Which of these lower bounds are real? 9 electrons in 7 orbitals of the radical anion of fulvene

C₆H₆⁻, the radical anion of fulvene (SMILES C=C1C=CC=C1, with its heavy atoms numbered from the left). Bond lengths in Å: C1–C2, C3–C4, C5–C6 1.38; C4–C5 1.41; C1–H8 1.08. We keep 9 electrons in 7 delocalized ROHF/6-31G* orbitals of the doublet, named by their main parts, and freeze the other 34. Filled in the mean field: 1 = σ(C1–H8), 2 = π(C1–C2) + π(C3–C4) + π(C5–C6), 3 = π(C1–C2) − π(C3–C4) − π(C5–C6), 4 = π(C3–C4) − π(C5–C6). Half filled: 5 = p(C1). Empty: 6 = p(C3) − p(C4) + p(C5) − p(C6), 7 = σ*(C1–H8).
H = Σ h_pq E_pq + ½ Σ (pq|rs) (E_pq E_rs − δ_qr E_ps), where E_pq = a†_p↑ a_q↑ + a†_p↓ a_q↓. It is defined by these rounded integrals, in millihartree, with h_pq = h_qp and (pq|rs) = (qp|rs) = (rs|pq). Any others are small, and are set to zero.
h11 = −2705, h22 = −2303, h33 = −2191, h44 = −2023, h55 = −2145, h66 = −1695, h77 = −1824, h17 = −210, h23 = −159, h24 = 17, h25 = 28, h26 = 7, h34 = 3, h35 = −125, h36 = 7, h45 = −7, h46 = −74, h56 = −8
(11|11) = 691, (11|22) = 191, (11|33) = 243, (11|44) = 160, (11|55) = 368, (11|66) = 144, (11|77) = 642, (22|22) = 327, (22|33) = 299, (22|44) = 319, (22|55) = 255, (22|66) = 325, (22|77) = 195, (33|33) = 313, (33|44) = 269, (33|55) = 285, (33|66) = 301, (33|77) = 247, (44|44) = 342, (44|55) = 227, (44|66) = 338, (44|77) = 163, (55|55) = 360, (55|66) = 219, (55|77) = 371, (66|66) = 411, (66|77) = 146, (77|77) = 647
(12|12) = 2, (13|13) = 8, (15|15) = 27, (17|17) = 156, (23|23) = 81, (24|24) = 82, (25|25) = 33, (26|26) = 42, (27|27) = 1, (34|34) = 19, (35|35) = 75, (36|36) = 51, (37|37) = 5, (45|45) = 20, (46|46) = 70, (56|56) = 28, (57|57) = 18
(11|17) = 1, (11|23) = 71, (11|24) = −9, (11|25) = 34, (11|26) = −4, (11|34) = −2, (11|35) = 113, (11|36) = −4, (11|45) = 4, (11|46) = 23, (11|56) = 4, (22|17) = 23, (22|23) = −3, (22|25) = −26, (22|35) = −39, (22|46) = 6, (33|17) = 40, (33|23) = 7, (33|25) = 4, (33|35) = −9, (33|46) = −19, (44|17) = 13, (44|23) = −24, (44|25) = −33, (44|35) = −47, (44|46) = 17, (55|17) = 73, (55|23) = 55, (55|25) = 16, (55|35) = 71, (55|46) = 20, (66|17) = 11, (66|23) = −73, (66|25) = −3, (66|35) = −73, (66|46) = −47, (77|17) = 1, (77|23) = 74, (77|24) = −6, (77|25) = 34, (77|26) = −2, (77|34) = −1, (77|35) = 114, (77|36) = −2, (77|45) = 2, (77|46) = 23, (77|56) = 3
(12|13) = 3, (12|15) = 6, (12|27) = 1, (12|37) = 2, (12|57) = 4, (13|15) = 14, (13|27) = 2, (13|37) = 5, (13|57) = 10, (15|27) = 4, (15|37) = 10, (15|57) = 19, (17|23) = 18, (17|24) = 4, (17|25) = 12, (17|26) = 1, (17|35) = 32, (17|36) = 1, (17|45) = −2, (17|46) = 3, (17|56) = −2, (23|25) = −18, (23|35) = 45, (23|46) = 51, (24|26) = 3, (24|34) = −19, (24|36) = 45, (24|45) = −26, (24|56) = −44, (25|35) = 21, (25|46) = −33, (26|34) = 23, (26|36) = −29, (26|45) = −23, (26|56) = 6, (27|37) = 2, (27|57) = 4, (34|36) = −27, (34|45) = −6, (34|56) = 14, (35|46) = 21, (36|45) = 1, (36|56) = −32, (37|57) = 10, (45|56) = 11

Several shortcuts offer a lower bound on the lowest doublet level without proving a gap. The aim is to refute each with a trial state, or else to prove it properly. The exact low levels and their states were computed first, by diagonalization. No proof relies on them, but they were used to pose the problem, and help to choose where to start and when to stop. A ket such as |222udu0⟩ is the normalized, spin-adapted configuration with those occupations n1, n2, …, where u and d are single electrons that raise and lower the running spin by ½ (Condon–Shortley phases, creators in orbital order). Numbers are shown rounded, so 0.00 need not be exactly zero, and bounds are rounded outwards. Any number whose inputs aren't all shown comes from unrounded values, and a list of the lowest or largest may stop within a tie.

Setting up
E₁ ≤ E₂ ≤ … are the levels of H on the 490 doublet configurations of 9 electrons.
Measure energies from ⟨2222u00|H|2222u00⟩ = −11261. The mean field of |2222u00⟩, F_pq = h_pq + Σ_r n_r [(pq|rr) − ½(pr|rq)], has F11 = −481.5, F22 = −284.5, F33 = −116.5, F44 = −69, F55 = 150, F66 = 563, F77 = 870 and F35 = −34.5, with the rest at most 5 in size.
The lowest diagonal energies:
  |2222u00⟩ at 0
  ⟨222u200|H|222u200⟩ = F55 − F44 + ½(55|55) − (44|55) + ½(45|45) = 150 + 69 + ½·360 − 227 + ½·20 = 182
  ⟨22u2200|H|22u2200⟩ = F55 − F33 + ½(55|55) − (33|55) + ½(35|35) = 150 + 116.5 + ½·360 − 285 + ½·75 = 199
  ⟨222udu0|H|222udu0⟩ = F66 − F44 − (44|66) + 1.5(45|45) + ½(46|46) = 563 + 69 − 338 + 1.5·20 + ½·70 = 359
  |2u22200⟩ at 376, |22220u0⟩ at 388

A trial state for E₁
Let ψ be the normalized lowest state in a trial space of selected configurations, with the mean μ (an upper bound), the residual r = (H − μ)ψ and the variance σ² = |r|². Select |2222u00⟩ and |0222u02⟩. Their matrix's lower triangle:
  |2222u00⟩: 0
  |0222u02⟩: 156, 1785
Then μ = −13.5 and σ² = 17100. Here ψ = 1.00|2222u00⟩ − 0.09|0222u02⟩. The trial space holds the lowest configuration and the one that couples to it most. It was picked from eight simple trial spaces, favouring those for which the exact level shows that shortcuts fail. If the first level is E and the second is at least β > μ, then ⟨(H − E)(H − β)⟩ ≥ 0 gives Temple's bound E ≥ μ − σ²/(β − μ), whose last term is the loss.

The shortcuts (none of them proved, with Δ = H_ff − μ)
  (a) Temple's formula with the second Ritz value: β = 1798.5 gives −13.53 − 17100/1812 = −23.0
  (b) Temple's formula with the second diagonal energy: β = 182 gives −13.5 − 17140/195.5 = −101.2
  (c) Weinstein's μ − σ, as some level lies within σ of μ: −13.53 − √17144 = −144.5
  (d) Second order, doubled for safety, μ − 2 Σ r²/Δ: −13.5 − 2(70²/819 + 51²/995 + 39²/804 + …) = −51.2
  (e) The line through the lowest configuration's and ψ's variance and mean, at zero variance: −13.53·41700/(41700 − 17140) = −23.0

What could they have missed?
A configuration with coupling r that lies Δ higher should lower a state by the gain √(Δ²/4 + r²) − Δ/2. The gains for ψ add up to 19, as if its residual lay 17100/18.8 = 910 above μ, so any β much above 900 is suspect. But the residual can't warn of a state that ψ barely couples to. Each low configuration, less the gains from those above it:
  |2222u00⟩: 0 − 33 = −33, with 1.00 in ψ
  |222u200⟩: 182 − 46 = 136, with r = −1.0
  |22u2200⟩: 199 − 57 = 142, with r = −1.0
  |222udu0⟩: 359 − 96 = 263, with r = 11

To second order, E₁ ≈ −32. So try to prove E₁ > −144.5, which takes a lower bound on E₁.

A lower bound on E₁
The bootstrap bounds an operator from below by writing it, at fixed electron number and spin, as a constant plus spin-summed squares |O|² = O†O of combinations of aa, a†a† or a†a (the P, Q and G conditions). Its certificates are checked exactly but not printed. The bootstrap of H itself gives E₁ ≥ −38.4. Below, S_pq = ½ a†_p σ a_q is a spin density. In |2222u00⟩ the squares add up to 38.4, with 14 from densities, 12 from spin densities, 8 from hole pairs and the rest from electron pairs. That includes 8.4 from 372|E_17 + 0.2n7 + 0.2(n1 − 2) + 0.2E_46 + 0.09E_71 + …|² and 7.5 from 542|S_17 + 0.2S_77 + 0.2S_11 − 0.09S_71 + …|².

Hence E₁ ≥ −38.4, which is above −51.2. So (b), (c) and (d) are true.

To second order, E₁ ≈ −32. So try to prove E₁ < −23, which takes an upper bound on E₁.

Improving the trial state for E₁
Each addition cancels its share of σ², but brings new residuals.
Candidates to add:
  |2220u20⟩: r = 0.996·70 = 69.7, Δ = 819, gain 5.9, share 28%
  |2202u20⟩: r = 0.996·51 = 51, Δ = 995, gain 2.6, share 15%
  |2u2d2u0⟩: r = −0.996·39.6 = −39, Δ = 804, gain 1.9, share 9%
  |2ud2u20⟩: r = 0.996·41 = 41, Δ = 1173, gain 1.4, share 10%
  |2022u20⟩: r = 0.996·42 = 42, Δ = 1231, gain 1.4, share 10%
This step's goal is to bring the upper bound on E₁ below −23.1. Steps of fewer configurations were tried first, but the best of each size falls short of that. Add |2220u20⟩, |2202u20⟩ and |2u2d2u0⟩, the best three of these for μ. Then μ = −24.05 and σ² = 9190. Choosing by share gives μ = −22.6, σ² = 10200.

Hence E₁ ≤ −24, which is below −23. So (a) and (e) are false.

Result
So E₁ lies in [−38.4, −24], a window of 14.4.
  (a) −23.0: false, by at least 1
  (b) −101.2: true, with at least 62 to spare
  (c) −144.5: true, with at least 106 to spare
  (d) −51.2: true, with at least 12 to spare
  (e) −23.0: false, by at least 1
Diagonalization gives E₁ = −33.50 and E₂ = 136 (computed). So (b) reached a true bound from a false β.

A second case: 10 electrons in a singlet, with the same Hamiltonian

Several shortcuts offer a lower bound on the lowest singlet level without proving a gap. The aim is to refute each with a trial state, or else to prove it properly. Again the exact levels and states were used to pose the problem, and help to choose where to start and when to stop.

Setting up
E₁ ≤ E₂ ≤ … are the levels of H on the 196 singlet configurations of 10 electrons.
Measure energies from ⟨2222200|H|2222200⟩ = −10931. The mean field of |2222200⟩ has F11 = −127, F22 = −46, F33 = 131, F44 = 148, F55 = 330, F66 = 768, F77 = 1232, F17 = 64, F23 = 44 and F46 = 16, with the rest at most 3 in size.
The lowest diagonal energies:
  |2222200⟩ at 0
  ⟨2222ud0|H|2222ud0⟩ = F66 − F55 − (55|66) + 2(56|56) = 768 − 330 − 219 + 2·28 = 275
  ⟨222u2d0|H|222u2d0⟩ = F66 − F44 − (44|66) + 2(46|46) = 768 − 148 − 338 + 2·70 = 422
  ⟨22u22d0|H|22u22d0⟩ = F66 − F33 − (33|66) + 2(36|36) = 768 − 131 − 301 + 2·51 = 438

A trial state for E₁
Select |2222200⟩ and |0222202⟩. Their matrix's lower triangle:
  |2222200⟩: 0
  |0222202⟩: 156, 1800
Then μ = −13.4 and σ² = 21700. Here ψ = 1.00|2222200⟩ − 0.09|0222202⟩. The trial space holds the lowest configuration and the one that couples to it most. It was picked from eight simple trial spaces, favouring those for which the exact level shows that shortcuts fail.

The shortcuts (none of them proved, with Δ = H_ff − μ)
  (a) Temple's formula with the second Ritz value: β = 1813.4 gives −13.4 − 21700/1827 = −25.3
  (b) Temple's formula with the second diagonal energy: β = 275 gives −13.4 − 21660/288.4 = −88.5
  (c) Weinstein's μ − σ, as some level lies within σ of μ: −13.4 − √21660 = −160.6
  (d) Second order, doubled for safety, μ − 2 Σ r²/Δ: −13.4 − 2(82²/1042 + 70²/794 + 51²/909 + …) = −60.0
  (e) The line through the lowest configuration's and ψ's variance and mean, at zero variance: −13.4·47500/(47550 − 21700) = −24.6

What could they have missed?
The gains for ψ add up to 23, as if its residual lay 21660/23.2 = 930 above μ, so any β much above 920 is suspect. Each low configuration, less the gains from those above it:
  |2222200⟩: 0 − 38 = −38, with 1.00 in ψ
  |2222ud0⟩: 275 − 31 = 244, with r = 0
  |222u2d0⟩: 422 − 55 = 367, with r = 23
  |22u22d0⟩: 438 − 40 = 398, with r = −1.4

To second order, E₁ ≈ −37. So try to prove E₁ > −160.6, which takes a lower bound on E₁.

A lower bound on E₁
The bootstrap of H itself gives E₁ ≥ −38.2. Below, P†_pq creates a normalized singlet pair. In |2222200⟩ the squares add up to 38.2, with 14 from densities, 4 from spin densities, 16 from hole pairs and the rest from electron pairs. That includes 11 from 393|E_17 + 0.2(n1 − 2) + 0.08E_71 + 0.12 + …|² and 11 from 140|P†_22 − P†_23 + P†_33 − 0.7P†_35 + 0.3P†_66 + …|².

Hence E₁ ≥ −38.2, which is above −60. So (b), (c) and (d) are true.

To second order, E₁ ≈ −37. So try to prove E₁ < −24.6, which takes an upper bound on E₁.

Improving the trial state for E₁
Candidates to add:
  |2220220⟩: r = 0.996·70 = 69.7, Δ = 794, gain 6.1, share 22%
  |22u2d20⟩: r = 0.996·45.3 = 45.1, Δ = 898, gain 2.3, share 9%
  |2202220⟩: r = 0.996·51 = 50.8, Δ = 909, gain 2.8, share 12%
  |u22220d⟩ (σ → σ*): r = 0.996·90.5 − 0.086·90.5 = 82.4, Δ = 1042, gain 6.5, share 31%
This step's goal is to bring the upper bound on E₁ below −24.7. Steps of one configuration were tried first, but the best falls short of that. Add |2220220⟩ and |u22220d⟩, the best two of these for μ. Then μ = −25.9 and σ² = 9820.

Hence E₁ ≤ −25.9, which is below −25.3. So (a) and (e) are false.

Result
So E₁ lies in [−38.2, −25.9], a window of 12.3.
  (a) −25.3: false, by at least 0.6
  (b) −88.5: true, with at least 50 to spare
  (c) −160.6: true, with at least 122 to spare
  (d) −60.0: true, with at least 21 to spare
  (e) −24.65: false, by at least 1.2
Diagonalization gives E₁ = −37.99 and E₂ = 244 (computed). So (b) reached a true bound from a false β.